Ising model on the trillium lattice, with J₁, J₂, J₃, J₄, J₅ and h

The infinite trillium lattice has sites (2,1,−1), (0,0,0), (−1,2,1), (1,−1,2), repeated with periods (4,0,0), (0,4,0) and (0,0,4), with metric R² = x² + y² + z². Each site has a spin σ = ±1, and H = Σ J σᵢσⱼ − Σ h σᵢ, counting each pair once, with couplings labelled by symmetry class.

class | R² | example | pairs per site
1 | 6 | (2,1,−1) to (0,0,0) | 3
2 | 14 | (0,0,0) to (3,2,1) | 6
3 | 16 | (0,0,0) to (4,0,0) | 3
4 | 22 | (0,0,0) to (−3,3,2) | 3
5 | 30 | (0,0,0) to (−5,2,1) | 6

Bound the ground-state energy per site, E₀, for (J₁, J₂, J₃, J₄, J₅, h) = (−20, 9, 9, −12, 3, 39), (8, 3, 1, 3, 1, 39) and (6, −5, 2, 4, 1, 15).

With spatial averages M = ⟨σ⟩ and C = ⟨σᵢσⱼ⟩, the energy per site is E = 3J₁C₁ + 6J₂C₂ + 3J₃C₃ + 3J₄C₄ + 6J₅C₅ − hM. An inequality that holds in every state of a small cluster can be averaged over all the cluster's symmetry images. That makes it a linear constraint on these moments in any configuration, periodic or not. Below, a, b, c, … are the values on a cluster's sites, in order, and brackets give the classes of their pairs. Each step adds a constraint that the last optimum violates, and minimizes E again. The steps were picked from a wider search, with the final certificate known.

For (−20, 9, 9, −12, 3, 39), E = −39M − 60C₁ + 54C₂ + 27C₃ − 36C₄ + 18C₅. Term by term, E ≥ −234 at the moments (M, C₁, C₂, C₃, C₄, C₅) = (1, 1, −1, −1, 1, −1).
On the pair a (0,0,0), b (3,2,1) [in class 2], L₁ = ⟨(1−a)(1−b)⟩ = 1 − 2M + C₂ ≥ 0. It was −2 at the last optimum; now linear programming gives E ≥ −195 at (0, 1, −1, −1, 1, −1).
On the triangle a (2,1,−1), b (0,0,0), c (−1,2,1) [ab, bc in class 1; ac in 2], ⟨(a−b+c)²⟩ = 3 − 4C₁ + 2C₂ ≥ 1, as the sum is odd, so L₂ = 1 − 2C₁ + C₂ ≥ 0. It was −2; now E ≥ −135 at (0, 0, −1, −1, 1, −1).
On (0,0,0), (4,0,0), (2,−3,3) [ab in 3; ac, bc in 4], (a+b−c)² ≥ 1 gives L₃ = 1 + C₃ − 2C₄ ≥ 0. It was −2; now E ≥ −99 at (0, 0, −1, −1, 0, −1).
On (2,5,−1), (0,0,0), (4,0,0) [bc in 3; ab, ac in 5], (a+b+c)² ≥ 1 gives L₄ = 1 + C₃ + 2C₅ ≥ 0. It was −2; now E ≥ −81 at (0, 0, −1, −1, 0, 0).
On (1,3,−2), (0,0,0), (3,2,1) [all pairs in class 2], (a+b+c)² ≥ 1 gives L₅ = 1 + 3C₂ ≥ 0. It was −2; now E ≥ −78 at (1/3, 1/3, −1/3, −1, 0, 0).
On (2,1,−1), (0,0,0), (4,0,0) [ab, ac in 1; bc in 3], (b+c−a)² ≥ 1 gives L₆ = 1 − 2C₁ + C₃ ≥ 0. It was −2/3, but (1/3, 1/3, −1/3, −1/3, 1/3, −1/3) still reaches −78.
On the tetrahedron a (2,1,−1), b (0,0,0), c (3,2,1), d (5,−1,2) [ab, ac in 1; bc, cd in 2; ad in 4; bd in 5], ⟨(b+c+d−a−1)²⟩ = 5 − 4M − 4C₁ + 4C₂ − 2C₄ + 2C₅ ≥ 1, so L₇ = 2 − 2M − 2C₁ + 2C₂ − C₄ + C₅ ≥ 0. It was −2/3; now E ≥ −68 at (1/3, 1/6, −1/3, −2/3, 1/6, −1/6).
On a (1,3,−2), b (2,1,−1), c (0,0,0), d (−1,2,1), e (3,2,1), f (1,−1,2), add these lines, whose means follow the arrows:
  −2(a + d + e + f) → −8M
  −(be + cd) − 2(ab + bc + cf) → −8C₁
  3(ae + df) + 2(ac + bf) + ad + bd + ce + ef → 14C₂
  2de → 2C₃
Over 2⁶ states the least sum is −8, so L₈ = 4 − 4M − 4C₁ + 7C₂ + C₃ ≥ 0. It was −1; now E ≥ −65 at (0, 1/3, −1/3, −1/3, 1/3, −1/3).
The certificate is E + 65 = (45/4)L₃ + (9/4)L₄ + 2L₅ + (21/2)L₆ + (27/2)L₇ + 3L₈, in which no term is negative. From above, a search of periodic cells suggests σ = −1 only where y + z ≡ 0, 1, 7 mod 8 (8-site cell). Per cell 8 of 24, 32 of 48, 16 of 24, 8 of 24 and 32 of 48 pairs are antiparallel, which matches the optimum, so E₀ = −65.
Relative to the ordering energy (a uniformly random configuration’s energy minus this one’s), 65, the gap went 260%, 200%, 108%, 52%, 25%, 20%, 20%, 4.6%, 0, and dropping one constraint reopens it to 35% (L₃), 6.9% (L₄), 15% (L₆), 20% (L₇) or 4.6% (L₈). Dropping just L₅ costs nothing. As M = −(1/12)L₃ − (1/12)L₄ + (2/3)L₅ + (1/2)L₆ + (1/6)L₇ − (1/3)L₈, any configuration within ε of E₀ has −(1/9)ε ≤ M ≤ (1/3)ε.

For (8, 3, 1, 3, 1, 39), E = −39M + 24C₁ + 18C₂ + 3C₃ + 9C₄ + 6C₅. With L₁ to L₈, E ≥ −57 at (1, −1, 1, −1, −1, 0).
On (2,1,−1), (0,0,0) [in class 1], L₉ = ⟨(1−a)(1−b)⟩ = 1 − 2M + C₁ ≥ 0. It was −2; now E ≥ −42 at (0, −1, −1/3, −1, −1, 0).
On the tetrahedron a (0,0,0), b (3,2,1), c (1,3,2), d (2,1,3) [bc, bd, cd in 1; ab, ac, ad in 2], ⟨(a+b+c+d−1)²⟩ = 5 − 8M + 6C₁ + 6C₂ ≥ 1, so L₁₀ = 2 − 4M + 3C₁ + 3C₂ ≥ 0. It was −2; now E ≥ −63/2 at (1/2, 0, 0, −1, −1, 0).
On the tetrahedron a (−2,1,−1), b (0,0,0), c (−1,2,1), d (1,−1,2) [ab, ac, bc, bd in 1; cd in 2; ad in 4], ⟨(a+b+c+d−1)²⟩ = 5 − 8M + 8C₁ + 2C₂ + 2C₄ ≥ 1, so L₁₁ = 2 − 4M + 4C₁ + C₂ + C₄ ≥ 0. It was −1; now E ≥ −27 at (1/3, 1/6, −1/3, 1/3, −1, −2/3).
On the tetrahedron a (−2,1,−1), b (0,4,0), c (3,2,1), d (1,−1,2) [ab, bc, cd in 2; ad in 4; ac, bd in 5], ⟨(a+b+c+d−1)²⟩ = 5 − 8M + 6C₂ + 2C₄ + 4C₅ ≥ 1, so L₁₂ = 2 − 4M + 3C₂ + C₄ + 2C₅ ≥ 0. It was −8/3; now E ≥ −363/16 at (5/16, 0, −1/4, −1, −1/2, 1/4).
On a (1,−1,−2), b (1,3,−2), c (0,0,0), d (4,0,0), e (−1,2,1), f (3,2,1), g (2,1,3), add:
  −2(a + b + c + d + e + f + g) → −14M
  ac + ce + df + fg → 4C₁
  ad + bc + be + bf + cf + cg + dg + eg → 8C₂
  ab + cd + ef → 3C₃
  ae + af + bd → 3C₄
  ag + bg + de → 3C₅
Over 2⁷ states the least sum is −5, so L₁₃ = 5 − 14M + 4C₁ + 8C₂ + 3C₃ + 3C₄ + 3C₅ ≥ 0. It was −41/8; now E ≥ −563/31 at (−3/31, −43/93, −1/3, 17/93, −19/93, −55/93).
On a (1,−1,−2), b (2,1,−1), c (0,0,0), d (4,0,0), e (−1,2,1), f (3,2,1), g (1,−1,2), k (2,1,3), add:
  −(a + b + c + d + e + f + g + k) → −8M
  ab + ac + bc + bd + bf + ce + cg + df + fk + gk → 10C₁
  ad + be + bg + cf + ck + dg + dk + eg + ek + fg → 10C₂
  ag + bk + cd + ef → 4C₃
  ae + af → 2C₄
  ak + de → 2C₅
Over 2⁸ states the least sum is −4, so L₁₄ = 2 − 4M + 5C₁ + 5C₂ + 2C₃ + C₄ + C₅ ≥ 0. It was −188/93; now E ≥ −339/19 at (13/38, −11/38, 3/38, 6/19, 17/38, −25/38).
On a (1,3,−2), b (0,0,0), c (4,0,0), d (−1,2,1), e (3,2,1), f (1,3,2), g (2,1,3), add:
  −2(a + b + c + d + e + f + g) → −14M
  bd + ce + df + ef + eg + fg → 6C₁
  ab + ad + ae + be + bf + bg + cg + dg → 8C₂
  af + bc + de → 3C₃
  ac + cf → 2C₄
  ag + cd → 2C₅
Over 2⁷ states the least sum is −5, so L₁₅ = 5 − 14M + 6C₁ + 8C₂ + 3C₃ + 2C₄ + 2C₅ ≥ 0. It was −7/19; now E ≥ −71/4 at (1/4, −1/6, −1/6, 1/2, −1/6, −1/6).
The certificate is E + 71/4 = (1/16)L₁₀ + (151/32)L₁₁ + (55/32)L₁₂ + (5/8)L₁₃ + (3/16)L₁₄ + (1/4)L₁₅. Take σ = −1 only at (2,1,−1), (1,−1,2), (2,1,3), with periods (4,4,0), (4,0,4), (0,4,4) (8-site cell). Per cell 14 of 24, 28 of 48, 6 of 24, 14 of 24 and 28 of 48 pairs are antiparallel, which matches the optimum, so E₀ = −71/4.
Relative to the ordering energy, 71/4, the gap went 221%, 137%, 77%, 52%, 28%, 2.3%, 0.52%, 0, and dropping one constraint reopens it to 0.083% (L₁₀), 49% (L₁₁), 11% (L₁₂), 3.7% (L₁₃), 2.1% (L₁₄) or 0.52% (L₁₅). The simpler choice of σ = −1 only where x ≡ 0 mod 4 (4-site cell) has moments (1/2, 0, 0, 1, 0, 0), so the certificate's nonzero terms are L₁₃ = 1, L₁₄ = 2 and L₁₅ = 1, and it lies (5/8)·1 + (3/16)·2 + (1/4)·1 = 5/4 above the lower bound.

For (6, −5, 2, 4, 1, 15), E = −15M + 18C₁ − 30C₂ + 6C₃ + 12C₄ + 6C₅. With L₁ to L₁₅, E ≥ −117/2 at (−1/2, −1, 1, −1, −1, 0).
On the sites of L₃, (a+b+c)² ≥ 1 gives L₁₆ = 1 + C₃ + 2C₄ ≥ 0. It was −2; now E ≥ −105/2 at (−1/2, −1, 1, 1, −1, −1).
On a (−4,0,0), b (0,0,0), c (−1,2,1), d (1,−1,2), e (−2,1,3) [bc, bd, ce in 1; ac, ae, be, cd, de in 2; ab in 3; ad in 5], ⟨(a+b−c+d−e)²⟩ = 5 + 2C₁ − 10C₂ + 2C₃ + 2C₅ ≥ 1, so L₁₇ = 2 + C₁ − 5C₂ + C₃ + C₅ ≥ 0. It was −4; now E ≥ −342/11 at (6/11, 1/11, 9/11, 1, −1, 1).
On a (0,0,0), b (4,0,0), c (−1,−2,1), d (2,−3,3), e (2,1,3) [ac in 1; ae, be, cd in 2; ab, de in 3; ad, bd, ce in 4; bc in 5], ⟨(a+b−c+d−e)²⟩ = 5 − 2C₁ − 6C₂ + 6C₄ − 2C₅ ≥ 1, so L₁₈ = 2 − C₁ − 3C₂ + 3C₄ − C₅ ≥ 0. It was −50/11; now E ≥ −423/16 at (−7/16, −3/4, 1/4, 1, −1, −1).
On a (0,0,0), b (4,0,0), c (3,−2,1), d (3,2,1), e (5,−1,2), f (1,3,2), g (2,1,3), k (0,0,4), add:
  −(b + c + d + k) → −4M
  bc + bd + df + dg + fg → 5C₁
  −(ad + af + ag + de + eg) → −5C₂
  cd → C₃
  ck + dk → 2C₄
  ae → C₅
  bk − ef → 0, in a further class 6, with R² = 32
Over 2⁸ states the least sum is −4, so L₁₉ = 4 − 4M + 5C₁ − 5C₂ + C₃ + 2C₄ + C₅ ≥ 0. It was −5/4; now E ≥ −1308/59 at (8/59, −3/59, 23/59, 1, −37/59, −1).
On a (2,1,−1), b (0,0,0), c (4,0,0), d (3,−2,1), e (3,2,1), f (5,−1,2), g (1,3,2), k (2,1,3), l (0,0,4), add:
  −(c + d + e + l) → −4M
  ab + cd + ce + eg + ek + gk − (ae + df) → 4C₁
  dk − (ad + ag + bd + be + bg + bk + ef + fk) → −7C₂
  2de − ak → C₃
  af + dl + el → 3C₄
  bf + dg → 2C₅
  cl − fg → 0, in class 6
Over 2⁹ states the least sum is −5, so L₂₀ = 5 − 4M + 4C₁ − 7C₂ + C₃ + 3C₄ + 2C₅ ≥ 0. It was −80/59; now E ≥ −862/41 at (158/369, 3/41, 125/369, −155/369, −107/369, 5/123).
On (0,0,0), (4,0,0) [in class 3], L₂₁ = ⟨(1−a)(1−b)⟩ = 1 − 2M + C₃ ≥ 0. It was −34/123; now E ≥ −21 at (1/3, 0, 1/3, −1/3, −1/3, 0).
The certificate is E + 21 = (27/34)L₁₆ + (24/17)L₁₇ + (9/17)L₁₈ + (39/17)L₁₉ + (24/17)L₂₀ + (3/34)L₂₁. Take σ = −1 only where x + y − z ≡ 0 mod 3 (12-site cell). Per cell 18 of 36, 24 of 72, 24 of 36, 24 of 36 and 36 of 72 pairs are antiparallel, which matches the optimum, so E₀ = −21.
Relative to the ordering energy, 21, the gap went 179%, 150%, 48%, 26%, 5.6%, 0.12%, 0, and dropping one constraint reopens it to 2.9% (L₁₆), 24% (L₁₇), 8.2% (L₁₈), 9.2% (L₁₉), 5.6% (L₂₀) or 0.12% (L₂₁). The simpler choice of σ = −1 only where 2x + y + z ≡ 0, 5, 7 mod 8 (8-site cell) has moments (0, −1/3, 1/3, −1/3, −1/3, 1/3), so the certificate's nonzero terms are L₂₀ = 2/3 and L₂₁ = 2/3, and it lies (24/17)·(2/3) + (3/34)·(2/3) = 1 above the lower bound.

The searches whose results were kept took 2 s.